The spinless Salpeter equation for a particle of mass 1 in a sum of two powers

In the continuum in three dimensions (ħ = c = 1), H = √(p² + 1) + V(r), with V = r^(5/2) + r. Bound the lowest level E for ℓ = 0, 1 and 2. Gaps are relative to the kinetic energy, without the rest mass.

Bounds are rounded outwards (lower ones down, upper ones up). Gaps and other percentages come from the printed numbers.

Two local substitutes for the root give lower bounds. One is Herbst's inequality, which in the sector ℓ is |p| ≥ C/r with C = 2Γ(ℓ/2 + 1)²/Γ(ℓ/2 + ½)². It's applied after √(p² + 1) ≥ s|p| + √(1 − s²) for any s in [0, 1]. The other uses that the square root is operator monotone: for any φ(r), 1 + p² ≥ M = 1 + φ′ + (2ℓ + 2)φ/r − φ², so H ≥ V + √M if M ≥ 0. From above, the root lies below each tangent (1 + p² + μ²)/(2μ), which gives a Schrödinger operator, and Ritz's method can take it exactly in momentum space. All bounds are proved in interval arithmetic. Brackets show the gap to the best bound on the other side.

For ℓ = 0, where the kinetic energy is about 1.25 (uncertified):
- With C = 2/π and s = 0.79, V + 0.79C/r ≥ 1.681, with its minimum at r ≈ 0.51, and the mass adds about 0.613, so E ≥ 2.29 (84%).
- φ = 3.3r/(1 + r²) gives M = 1 + 9.9/(1 + r²) − 17.49r²/(1 + r²)² and E ≥ 3.05 (23%), tightest at r ≈ 0.72.
- φ = 3.8r/(1 + r²) − 0.23r/(0.25 + r²) gives M = 1 − 0.69/(0.25 + r²) + 11.4/(1 + r²) + 0.4071r²/(0.25 + r²)² + 1.748r²/((1 + r²)(0.25 + r²)) − 22.04r²/(1 + r²)² and E ≥ 3.10 (19%), tightest at r ≈ 0 and 0.74.
- The best φ solves a Klein–Gordon problem: a validated node count shows 1 + p² ≥ max(3.21 − V, 0)², so E ≥ 3.21 (10%).
- The nonrelativistic tangent μ = 1 adds 1 to the level of p²/2 + V, at most 3.058, so E ≤ 4.06 (68%).
- The tangent μ = 2.3 adds about 1.367 to the level of p²/4.6 + V, at most 2.088, so E ≤ 3.46 (20%).
- The radial function e^(−2.4r) has ⟨V⟩ ≈ 1.143 and ⟨p²⟩ = 5.76, so Jensen's inequality would put its kinetic term below 2.600. Its momentum density, ∝ p²/(p² + 5.76)⁴, gives about 2.326, so E ≤ 3.47 (21%).
- Polynomials of 4, 6 and 8 terms times e^(−5r) give E ≤ 3.3385, 3.3371 and 3.3370 (1.1 s).
So 3.21 ≤ E ≤ 3.3370, a gap of 10%. The last Ritz step gained under 0.1% of that.

For ℓ = 1, where the kinetic energy is about 1.97 (uncertified):
- With C = π/2 and s = 0.91, V + 0.91C/r ≥ 3.142, with its minimum at r ≈ 0.74, and the mass adds about 0.415, so E ≥ 3.55 (48%).
- φ = 5r/(1 + r²) gives M = 1 + 25/(1 + r²) − 35r²/(1 + r²)² and E ≥ 4.14 (18%), tightest at r ≈ 0.91.
- φ = 6r/(1 + r²) − 0.65r/(0.25 + r²) gives M = 1 − 3.25/(0.25 + r²) + 30/(1 + r²) + 0.8775r²/(0.25 + r²)² + 7.8r²/((1 + r²)(0.25 + r²)) − 48r²/(1 + r²)² and E ≥ 4.23 (14%), tightest at r ≈ 0 and 0.91.
- The best φ gives E ≥ 4.411 (4.4%).
- The nonrelativistic tangent μ = 1 adds 1 to the level of p²/2 + V, at most 4.9577, so E ≤ 5.958 (79%).
- The tangent μ = 3 adds about 1.6667 to the level of p²/6 + V, at most 2.9512, so E ≤ 4.618 (11%).
- The radial function r e^(−3.2r) has ⟨V⟩ ≈ 1.5337 and ⟨p²⟩ = 10.24, so Jensen's inequality would put its kinetic term below 3.3527. Its momentum density, ∝ p⁴/(p² + 10.24)⁶, gives about 3.0951, so E ≤ 4.629 (11%).
- Polynomials of 4, 6 and 8 terms times r e^(−6r) give E ≤ 4.49976, 4.49835 and 4.49818 (1.7 s).
So 4.411 ≤ E ≤ 4.49818, a gap of 4.4%. The last Ritz step gained 0.19% of that.

For ℓ = 2, where the kinetic energy is about 2.64 (uncertified):
- With C = 8/π and s = 0.95, V + 0.95C/r ≥ 4.355, with its minimum at r ≈ 0.89, and the mass adds about 0.312, so E ≥ 4.66 (33%).
- φ = 16/(5 + r) gives M = 1 + 96/(r(5 + r)) − 272/(5 + r)² and E ≥ 5.02 (19%), tightest at r ≈ 0.89.
- φ = 16.9/(5 + r) − 32r e^(−5r) gives M = 1 + 101.4/(r(5 + r)) − 302.51/(5 + r)² − 224e^(−5r) + 160r e^(−5r) + 1081.6r e^(−5r)/(5 + r) − 1024r²e^(−10r) and E ≥ 5.16 (14%), tightest at r ≈ 0.26 and 0.90.
- The best φ gives E ≥ 5.471 (2.3%).
- The nonrelativistic tangent μ = 1 adds 1 to the level of p²/2 + V, at most 6.8705, so E ≤ 7.871 (91%).
- The tangent μ = 3.7 adds about 1.9851 to the level of p²/7.4 + V, at most 3.6605, so E ≤ 5.646 (6.6%).
- The radial function r² e^(−3.8r) has ⟨V⟩ ≈ 1.9616 and ⟨p²⟩ = 14.44, so Jensen's inequality would put its kinetic term below 3.9294. Its momentum density, ∝ p⁶/(p² + 14.44)⁸, gives about 3.6961, so E ≤ 5.658 (7.1%).
- Polynomials of 4, 6 and 8 terms times r² e^(−6r) give E ≤ 5.53385, 5.53072 and 5.53059 (1.8 s).
So 5.471 ≤ E ≤ 5.53059, a gap of 2.3%. The last Ritz step gained 0.22% of that.

The step from ℓ = 0 to ℓ = 1 is therefore between 1.07 and 1.29.